Charge transfer with three strictly correlated electrons on 9 sites of a triangular lattice

A finite lattice model has three electrons, at most one per site. Along two unit vectors at 60°, the sites are A (0,0), B (0,1), C (3,0), D (4,0), E (2,1), F (3,1), G (4,1), H (2,2), J (3,2):

  A     C D
   B   E F G
        H J

The screened pair energy 200 exp(−r/3)/r is rounded to w = 143, 65, 51, 31, 25, 18, 17, 13, 11, 9 at squared distances r² = 1, 3, 4, 7, 9, 12, 13, 16, 19, 21. For 0 ≤ x ≤ 0.9 the mean occupations are ρ = A 0.9 − x, B 0.6, C 0.3, D 0.2, E 0.3, F 0.2, G 0.2, H 0.3, J x. A plan is a mixture of configurations (lists of occupied sites) with these means, and V(x) is the least mean repulsion of any plan.

The pair energies are
    B  C   D   E   F   G   H   J
A 143 25  13  31  17   9  18  11
B     31  17  51  25  13  31  17
C        143 143 143  65  65  51
D             65 143 143  51  65
E                143  51 143  65
F                    143 143 143
G                         65 143
H                            143

Lower bounds. For a potential u on the sites, let c be the least of repulsion minus summed u over the 84 configurations. Averaging over a plan gives V(x) ≥ c + Σ u_i ρ_i(x), a line of slope u_J − u_A. Each u below is optimal at the stated x, and a configuration that attains c is in brackets.
1. At x = 0, u = (111, 128, 44, 18, 64, 30, 0, 37, 11) has c = 199 − 283 = −84 (ABC) and Σuρ = 229.8 − 100x, so V ≥ 145.8 − 100x.
2. At x = 0.9, u = (0, 20, 88, 88, 116, 174, 152, 180, 234) has c = 107 − 350 = −243 (AEJ) and Σuρ = 210 + 234x, so V ≥ −33 + 234x.
3. Lines 1 and 2 cross at x ≈ 0.54, where u = (0, 17, 98, 88, 123, 184, 98, 124, 114) has c = 82 − 212 = −130 (ADH) and Σuρ = 187.7 + 114x, so V ≥ 57.7 + 114x.
4. Lines 1 and 3 cross at x ≈ 0.41, where u = (16, 33, 14, 4, 39, 100, 0, 26, 16) has c = 185 − 149 = 36 (ABF) and Σuρ = 78.7, so V ≥ 114.7.
5. Lines 2 and 3 cross at x ≈ 0.76, where u = (0, 17, 98, 88, 123, 184, 98, 177, 167) has c = 82 − 265 = −183 (ADH) and Σuρ = 203.6 + 167x, so V ≥ 20.6 + 167x.
6. Lines 1 and 4 cross at x ≈ 0.31, where u = (32, 49, 30, 4, 55, 100, 0, 42, 16) has c = 185 − 181 = 4 (ABF) and Σuρ = 117.1 − 16x, so V ≥ 121.1 − 16x.
7. Lines 1 and 6 cross at x ≈ 0.29, where u = (111, 130, 46, 18, 73, 37, 0, 44, 16) has c = 185 − 278 = −93 (ABF) and Σuρ = 237.8 − 95x, so V ≥ 144.8 − 95x.

Upper bounds. At both ends, and wherever the highest line changes, a plan attains it:
x = 0: 0.2 ABC + 0.2 ABF + 0.2 AEG + 0.1 ABH + 0.1 ACH + 0.1 ADE + 0.1 BDH costs 0.2·199 + 0.2·185 + 0.2·91 + 0.1·192 + 0.1·108 + 0.1·109 + 0.1·99 = 145.8.
Lines 1 and 7, x = 1/5 = 0.2: 0.2 ABF + 0.2 AEG + 0.2 BCJ + 0.1 ABH + 0.1 ACH + 0.1 ADE + 0.1 BDH costs 0.2·185 + 0.2·91 + 0.2·99 + 0.1·192 + 0.1·108 + 0.1·109 + 0.1·99 = 125.8.
Lines 7 and 6, x = 23.7/79 = 0.3: 0.2 ABF + 0.2 AEG + 0.2 BCJ + 0.2 BDH + 0.1 ACH + 0.1 AEJ costs 0.2·185 + 0.2·91 + 0.2·99 + 0.2·99 + 0.1·108 + 0.1·107 = 116.3.
Lines 6 and 4, x = 6.4/16 = 0.4: 0.3 BCJ + 0.2 AEG + 0.2 BDH + 0.1 ABF + 0.1 AEJ + 0.1 AFH costs 0.3·99 + 0.2·91 + 0.2·99 + 0.1·185 + 0.1·107 + 0.1·178 = 114.7.
Lines 4 and 3, x = 57/114 = 0.5: 0.3 BCJ + 0.2 AEG + 0.2 BDH + 0.1 AEJ + 0.1 AFH + 0.1 BFJ costs 0.3·99 + 0.2·91 + 0.2·99 + 0.1·107 + 0.1·178 + 0.1·185 = 114.7.
Lines 3 and 5, x = 37.1/53 = 0.7: 0.3 BCJ + 0.2 BGH + 0.2 DEJ + 0.1 AEJ + 0.1 AFH + 0.1 BFJ costs 0.3·99 + 0.2·109 + 0.2·195 + 0.1·107 + 0.1·178 + 0.1·185 = 137.5.
Lines 5 and 2, x = 53.6/67 = 0.8: 0.2 BCJ + 0.2 BFJ + 0.2 BGH + 0.2 DEJ + 0.1 AEJ + 0.1 CHJ costs 0.2·99 + 0.2·185 + 0.2·109 + 0.2·195 + 0.1·107 + 0.1·259 = 154.2.
x = 0.9: 0.2 BCJ + 0.2 BFJ + 0.2 DEJ + 0.1 BGH + 0.1 BHJ + 0.1 CHJ + 0.1 EGJ costs 0.2·99 + 0.2·185 + 0.2·195 + 0.1·109 + 0.1·191 + 0.1·259 + 0.1·259 = 177.6.
Mixing neighbouring plans attains it in between, so V is exact throughout. Its greatest sag below its end-to-end chord is 48.77, and relative to that the largest gap was 54% with 2 lines, 21% with 3, 6.1% with 4, 2.9% with 5 and 0.96% with 6.

At a kink two potentials are optimal, so their difference stops a combination of counts n from fluctuating:
x | slope | in every optimal plan
0.2 | −100 → −95 | 9n(E) + 7n(FH) + 5n(J) + 2n(BC) = 9, and also n(EFHJ) = 1
0.3 | −95 → −16 | 63n(F) − 2n(H) − 14n(D) − 16n(C) − 18n(E) − 79n(A) − 81n(B) = −97, and also n(FGHJ) = 1
0.4 | −16 → 0 | n(DFGJ) = 1
0.5 | 0 → 114 | 7n(GHJ) − 50n(AB) = −43
0.7 | 114 → 167 | n(HJ) = 1
0.8 | 167 → 234 | 77n(J) + 64n(G) + 13n(BH) + 10n(AD) + 3n(E) = 90, and also n(GJ) = 1
For any bias b between 0 and 114, V(x) − bx is least at x = 0.5.